OHe⁹⁺ at a bond length of 0.8, 5dσ state: a lower bound for an excited state, by cutting at its nodes

An electron moves around two fixed nuclei on the z axis: A, of charge 8, at z = −0.4, and B, of charge 2, at z = 0.4. Its distances are a from A and b from B. In atomic units, without the constant Coulomb energy between A and B,
  H = −∇²/2 + V, with V = −8/a − 2/b.
Use the prolate spheroidal coordinates λ = 5(a + b)/4 and μ = 5(a − b)/4, and let p = λ² − μ², so that λ ≥ 1, −1 ≤ μ ≤ 1 and V = 15μ/p − 25λ/p. The eigenfunctions with angular momentum 0 about the axis can be taken to be a function of λ times a function of μ. E is the energy of the one with two nodes in λ and two nodes in μ, named here by its united-atom limit. Numerically, E ≈ −2.17014 (computed). The task is to prove E ≥ −2.173 without a basis set.

On functions of λ and μ, 0.32p(H + 2.173) acts as the sum of
  L = −(λ² − 1)∂²/∂λ² − 2λ∂/∂λ + 0.69536λ² − 8λ and
  M = −(1 − μ²)∂²/∂μ² + 2μ∂/∂μ + 4.8μ − 0.69536μ².
Let F be L's eigenvalue with two nodes, and G be M's with two nodes. If −2.173 is replaced by a higher energy, F + G falls, because p > 0, and it vanishes at E. So the claim is that F + G ≥ 0. Numerically F ≈ −6.1933 and G ≈ 6.2074, so the two lower bounds can afford to lose 0.0141 between them.

To bound an eigenvalue with n nodes, cut the range at any n points. Vanishing there is n conditions, so by the min–max principle the eigenvalue is at least the lowest of the pieces' own lowest eigenvalues, for functions that vanish at the cuts. Nothing is lost if the cuts are at the true nodes. By Barta's inequality, a piece's lowest eigenvalue is at least the infimum of w = Lφ/φ, or Mφ/φ, for any smooth φ that is positive inside it. Take φ to be exp(−S) times a factor that vanishes at the cuts, with separate coefficients in S on each piece. Each round works on one variable, and first tries moving its cuts, if any are free to move. If there are none, or that wins back too little of the loss, it adds a term instead. The terms to try are drawn at random from a short list, with some constants sized from the computed mean of λ on its outermost piece. They are judged by the total over the pieces, since moving the cuts can share out a gain. Optimized values are only computed. The losses come from the printed numbers, as does the final percentage, which is rounded up.

A hydrogen-like 5d orbital with this energy has its radial nodes at r ≈ 1.04 and 2.31. At that distance from the axis in the midplane, λ = √(1 + 6.25r²), so first cut at λ = 2.8 and 5.9.
On 1 ≤ λ ≤ 2.8, with φ = (2.8 − λ) exp(−αλ),
  w = −α²(λ² − 1) + (2α − 8)λ + 0.69536λ² − 2α(λ² − 1)/(2.8 − λ) + 2λ/(2.8 − λ).
The best choice is α ≈ −0.080, for which inf w ≈ −8.52.
On 2.8 ≤ λ ≤ 5.9, with φ = (5.9 − λ)(λ − 2.8) exp(−αλ),
  w = −α²(λ² − 1) + (2α − 8)λ + 0.69536λ² − (2 + 17.4λ − 6λ²)/((5.9 − λ)(λ − 2.8)) + 2α(8.7 − 2λ)(λ² − 1)/((5.9 − λ)(λ − 2.8)).
The best choice is α ≈ 0.369, for which inf w ≈ −6.03.
On λ ≥ 5.9, with φ = (λ − 5.9) exp(−αλ),
  w = −α²(λ² − 1) + (2α − 8)λ + 0.69536λ² + 2α(λ² − 1)/(λ − 5.9) − 2λ/(λ − 5.9).
The best choice is α ≈ 0.461, for which inf w ≈ −6.45.

First cut μ at the nodes of the united atom's spherical harmonic, μ = −0.58 and 0.58. With only μ in S, some piece has no bound (computed), so include μ² too.
On −1 ≤ μ ≤ −0.58, with φ = (−0.58 − μ) exp(−αμ − βμ²),
  w = 2β(1 − μ²) + (4.8 − 2α)μ − (4β + 0.69536)μ² − 2α(1 − μ²)/(−0.58 − μ) − 2μ/(−0.58 − μ) − 4βμ(1 − μ²)/(−0.58 − μ) − (1 − μ²)(α + 2βμ)².
The best choice is α ≈ 0.796 and β ≈ −0.067, for which inf w ≈ 1.1.
On −0.58 ≤ μ ≤ 0.58, with φ = (0.58 + μ)(0.58 − μ) exp(−αμ − βμ²),
  w = 2β(1 − μ²) + (4.8 − 2α)μ − (4β + 0.69536)μ² − (6μ² − 2)/((0.58 + μ)(0.58 − μ)) − 4αμ(1 − μ²)/((0.58 + μ)(0.58 − μ)) − 8βμ²(1 − μ²)/((0.58 + μ)(0.58 − μ)) − (1 − μ²)(α + 2βμ)².
The best choice is α ≈ 0.228 and β ≈ −0.207, for which inf w ≈ 5.3.
On 0.58 ≤ μ ≤ 1, with φ = (μ − 0.58) exp(−αμ − βμ²),
  w = 2β(1 − μ²) + (4.8 − 2α)μ − (4β + 0.69536)μ² + 2α(1 − μ²)/(μ − 0.58) + 2μ/(μ − 0.58) + 4βμ(1 − μ²)/(μ − 0.58) − (1 − μ²)(α + 2βμ)².
The best choice is α ≈ −1.22 and β ≈ 0.380, for which inf w ≈ 9.8.

Round 1. The bounds lose 2.3 on F and 5.1 on G, so work on G. The lowest piece is −1 ≤ μ ≤ −0.58. A piece's level rises as it shrinks, so adjust the cuts numerically, towards equal bounds. Rounded, the new cuts are at μ = −0.7628 and 0.217, and inf w on the pieces is 6.1830, 6.1843 and 6.1835.

Round 2. The bounds lose 2.3 on F and 0.024 on G, so work on F. The lowest piece is 1 ≤ λ ≤ 2.8. A piece's level rises as it shrinks, so adjust the cuts numerically, towards equal bounds. Rounded, the new cuts are at λ = 2.54 and 5.71, and inf w on the pieces is −7.61, −7.64 and −7.62.

Round 3. The bounds lose 1.4 on F and 0.024 on G, so work on F. An attempt to move the cuts gains little. The piece whose bound is furthest below its own computed level is λ ≥ 5.71, where the best S is about 0.46λ, for which w is 180.2, 3.7, −7.3, 1.5 and 66.1 at λ = 5.8, 6.6, 8.1, 11.9 and 19.3. Try another term in S:
  term | inf w on each piece
  λ² | −7.00, −6.69, −7.62
  1/(10 + λ) | −6.94, −6.49, −4.92
  ln(10 + λ) | −6.96, −6.56, −6.17
  λ³ | −7.14, −6.87, −7.62
On the unbounded piece, λ² or λ³ would send w to −∞, so neither is ever used there, and the last entry in such a row is just the old bound.
Keep 1/(10 + λ), which has the highest total, so that S = αλ + β/(10 + λ).

Round 4. The bounds lose 0.75 on F and 0.024 on G, so work on F. The lowest piece is 1 ≤ λ ≤ 2.54. A piece's level rises as it shrinks, so adjust the cuts numerically, towards equal bounds. Rounded, the new cuts are at λ = 2.4 and 5.46, and inf w on the pieces is −6.50, −6.44 and −6.52.

Round 5. The bounds lose 0.33 on F and 0.024 on G, so work on F. An attempt to move the cuts gains little. The piece whose bound is furthest below its own computed level is λ ≥ 5.46, where the best S is about 0.8098λ + 117/(10 + λ), for which w is 41.98, −2.30, −6.51, −4.36 and −1.10 at λ = 5.6, 6.3, 7.9, 11.6 and 19.1. Try another term in S:
  term | inf w on each piece
  ln(10 + λ) | −6.402, −6.210, −5.617
  1/λ | −6.393, −6.217, −5.480
  ln(λ) | −6.383, −6.186, −5.594
  1/(1 + λ) | −6.387, −6.182, −5.499
  ln(1 + λ) | −6.390, −6.182, −6.353
Keep 1/(1 + λ), which has the highest total, so that S = αλ + β/(10 + λ) + γ/(1 + λ).

Round 6. The bounds lose 0.19 on F and 0.024 on G, so work on F. The lowest piece is 1 ≤ λ ≤ 2.4. A piece's level rises as it shrinks, so adjust the cuts numerically, towards equal bounds. Rounded, the new cuts are at λ = 2.3388 and 5.3534, and inf w on the pieces is −6.2035, −6.2043 and −6.2036.

Round 7. The bounds lose 0.011 on F and 0.024 on G, so work on G. An attempt to move the cuts gains little. The piece whose bound is furthest below its own computed level is 0.217 ≤ μ ≤ 1, where the best S is about −0.1423μ + 0.19μ², for which w is 11.783, 6.426, 6.184, 6.205 and 6.202 at μ = 0.26, 0.43, 0.61, 0.78 and 0.94. Try another term in S:
  term | inf w on each piece
  ln(2 + μ) | 6.1894, 6.1855, 6.2184
  ln(2 − μ) | 6.1899, 6.1862, 6.2105
  1/(2 − μ) | 6.1899, 6.1863, 6.2089
Keep ln(2 + μ), which has the highest total, so that S = αμ + βμ² + γ ln(2 + μ).

Round 8. The bounds lose 0.011 on F and 0.022 on G, so work on G. The lowest piece is −0.7628 ≤ μ ≤ 0.217. A piece's level rises as it shrinks, so adjust the cuts numerically, towards equal bounds. Rounded, the new cuts are at μ = −0.76313 and 0.21486, and inf w on the pieces is 6.2059, 6.2056 and 6.2057.

Round 9. The bounds lose 0.011 on F and 0.0018 on G, so work on F. An attempt to move the cuts gains little. The piece whose bound is furthest below its own computed level is λ ≥ 5.3534, where the best S is about 0.75168λ + 35.2/(10 + λ) + 16/(1 + λ), for which w is −2.676, −6.107, −6.185, −6.155 and −2.121 at λ = 5.5, 6.2, 7.8, 11.5 and 18.9. Try another term in S:
  term | inf w on each piece
  λ² | −6.1993, −6.1983, −6.2036
  ln(1 + λ) | −6.1995, −6.1981, −6.2024
  ln(λ) | −6.2003, −6.1991, −6.1989
  λ³ | −6.1994, −6.1984, −6.2036
  ln(10 + λ) | −6.1993, −6.1982, −6.1929
Keep ln(10 + λ), which has the highest total, so that S = αλ + β/(10 + λ) + γ/(1 + λ) + δ ln(10 + λ).

The bounds are now about −6.1993 and 6.2056, whose sum is safely positive. So it is enough to prove F ≥ −6.202 and G ≥ 6.202. On each piece, try subsets of the terms, and keep the fewest that leave room for rounding. Round their coefficients one at a time, optimizing the rest again. With these rounded coefficients, each piece's inequality is one for a polynomial on an interval, and is proved by Bernstein subdivision:
  1 ≤ λ ≤ 2.3388: φ = (2.3388 − λ) exp(−S) with S = 9.763λ − 1115/(10 + λ) + 3.96/(1 + λ) − 200 ln(10 + λ) gives w ≥ −6.202
  2.3388 ≤ λ ≤ 5.3534: φ = (5.3534 − λ)(λ − 2.3388) exp(−S) with S = 0.6257λ + 97.7/(10 + λ) + 3.1/(1 + λ) + 6 ln(10 + λ) gives w ≥ −6.202
  λ ≥ 5.3534: φ = (λ − 5.3534) exp(−S) with S = 0.8222λ + 17/(1 + λ) − 3 ln(10 + λ) gives w ≥ −6.202
  −1 ≤ μ ≤ −0.76313: φ = (−0.76313 − μ) exp(−S) with S = 2.289μ + 0.73μ² + 0.8 ln(2 + μ) gives w ≥ 6.202
  −0.76313 ≤ μ ≤ 0.21486: φ = (0.21486 − μ)(0.76313 + μ) exp(−S) with S = 0.7989μ − 0.004μ² gives w ≥ 6.202
  0.21486 ≤ μ ≤ 1: φ = (μ − 0.21486) exp(−S) with S = 2.592μ − 0.185μ² − 6 ln(2 + μ) gives w ≥ 6.202
Hence F + G ≥ 0, and E ≥ −2.173, which is within 0.14% of the computed E.